13 repelling beads joined by 16 springs

Classical beads a to m move in three dimensions. Each of the springs ab, bc, bd, bj, de, dk, ef, el, em, fg, fk, gh, gi, gj, kl, km has the energy r²/2, and each of the 78 pairs of beads adds −ln r, r being their distance. Springs can cross. Enclose the lowest energy E₀.

Bounds are rounded outwards (lower ones down, upper ones up), the best c down, and energies in other dimensions up. Unless stated otherwise, gaps come from the printed bounds, and shares of the gap are rounded so that they add up.

For any w > 0, −ln r ≥ m(w) − wr²/2 with m = (1 + ln w)/2, and equality at w = 1/r². Giving each pair a weight w leaves Σ m(w) plus a quadratic form in the positions, with the matrix Ω = L − L(w), where L is the springs' graph Laplacian and L(w) that of the weights. So Ω ⪰ 0 proves E₀ ≥ Σ m(w).

Equal weights. The degrees are 1, 4, 1, 3, 4, 3, 4, 1, 1, 2, 4, 2, 2, and det(λ − L) = λ(λ − 1)²(λ − 2)(λ − 4)(λ − 5)(λ² − 3λ + 1)(λ⁵ − 16λ⁴ + 90λ³ − 213λ² + 202λ − 52). Its lowest nonzero root, 0.382, must cover the eigenvalue 13w of L(w), so w = 0.02938 (rounded down) and E₀ ≥ −98.58.

Paths. There are 16, 24, 20, 18 pairs at graph distances D = 1, 2, 3, 4. Try w = c/D². By Cauchy–Schwarz a pair's r² is at most D times the sum of r² along a shortest path, so it loads each spring there by c/D, shared equally among such paths. The loads, divided by c, are
bd fg: 1 + 5/2 + 8/3 + 7/4 = 7.9167
bj gj: 1 + 4/2 + (17/3)/3 + (19/3)/4 = 6.4722
ab bc gh gi: 1 + 3/2 + 3/3 + 5/4 = 4.75
de dk ef fk: 1 + (11/4)/2 + (25/6)/3 + (23/6)/4 = 4.7222
el em kl km: 1 + (7/4)/2 + 1/3 + (5/2)/4 = 2.8333
Loads up to 1 keep Ω ⪰ 0, so c ≈ 0.1263. The unrounded c gives m ≈ −0.5345, −1.2276, −1.6331, −1.9208 and E₀ ≥ −105.26. Testing Ω directly allows c = 0.2131, for −84.86.

Free weights. E is convex in the Gram matrix of the beads, so its minimum in 12 dimensions is easy to find, and its unrounded distances give the best w, here rounded down.
pairs | D | r | w | m | r in 3D
ab bc gh gi | 1 | 2.043 | 0.239 | −0.2156 | 2.04
bd fg | 1 | 3.246 | 0.0949 | −0.6775 | 3.25
bj gj | 1 | 2.601 | 0.147 | −0.4587 | 2.59
de dk ef fk | 1 | 2.081 | 0.23 | −0.2348 | 1.97–2.19
el em kl km | 1 | 1.530 | 0.426 | 0.0733 | 1.44–1.62
ac hi | 2 | 1.973 | 0.256 | −0.1813 | 1.97
ad cd fh fi | 2 | 4.920 | 0.0413 | −1.0934 | 4.92
aj cj hj ij | 2 | 4.157 | 0.0578 | −0.9254 | 4.15
be bk eg gk | 2 | 5.237 | 0.0364 | −1.1566 | 5.16–5.33
bg | 2 | 5.040 | 0.0393 | −1.1183 | 5.03
df | 2 | 2.604 | 0.147 | −0.4587 | 2.59
dj fj | 2 | 3.878 | 0.0665 | −0.8553 | 3.88
dl dm fl fm | 2 | 3.183 | 0.0987 | −0.6578 | 2.99–3.40
ek | 2 | 0.896 | 1.24 | 0.6076 | 0.87
lm | 2 | 1.569 | 0.406 | 0.0493 | 1.51
ae ak ce ck eh ei hk ik | 3 | 6.931 | 0.0208 | −1.4364 | 6.78–7.09
ag bh bi cg | 3 | 6.690 | 0.0223 | −1.4016 | 6.68
bf dg | 3 | 4.864 | 0.0422 | −1.0827 | 4.86
bl bm gl gm | 3 | 6.377 | 0.0245 | −1.3545 | 6.21–6.60
ej jk | 3 | 5.233 | 0.0365 | −1.1552 | 5.24
af cf dh di | 4 | 6.721 | 0.0221 | −1.4061 | 6.71
ah ai ch ci | 4 | 8.171 | 0.0149 | −1.6032 | 8.04–8.28
al am cl cm hl hm il im | 4 | 7.979 | 0.0157 | −1.5770 | 7.68–8.32
jl jm | 4 | 6.496 | 0.0236 | −1.3733 | 6.53
Ω has the diagonal 0.259, 3.032, 0.259, 1.865, 1.256, 1.865, 3.032, 0.259, 0.259, 1.222, 1.256, 0.409, 0.409, and exact elimination finds only the positive pivots 0.259, 0.794, 0.005, 1.07, 0.817, 1.31, 2.40, 0.002, 0.002, 0.002, 0.02, 0.002. So E₀ ≥ −76.50. Weights of 14 digits (0.02 s) give −76.424, and with the best of 150 descents in 3D,
−76.424 ≤ E₀ ≤ −76.363.

Relative to the spring energy, which the virial theorem fixes at 39, the gap is 57% with equal weights, 74% with paths, 22% with the best c and 0.16% with free weights. The relaxed optimum spans 6 dimensions (numerically), with Σx² = 93.3, 80.9, 1.95, 1.95, 1.23, 0.401 along its principal axes. The trial has Σx² = 94.2, 81.1, 4.85. Of the gap, from unrounded values, 0.6% is the quadratic form Ω, and the tangents lose 99.4%, led by the rows of dl (26.7%), el (24.0%) and de (17.9%). The best energies found in 1D (−59.859) and in 2D (−76.054) obey the same bound.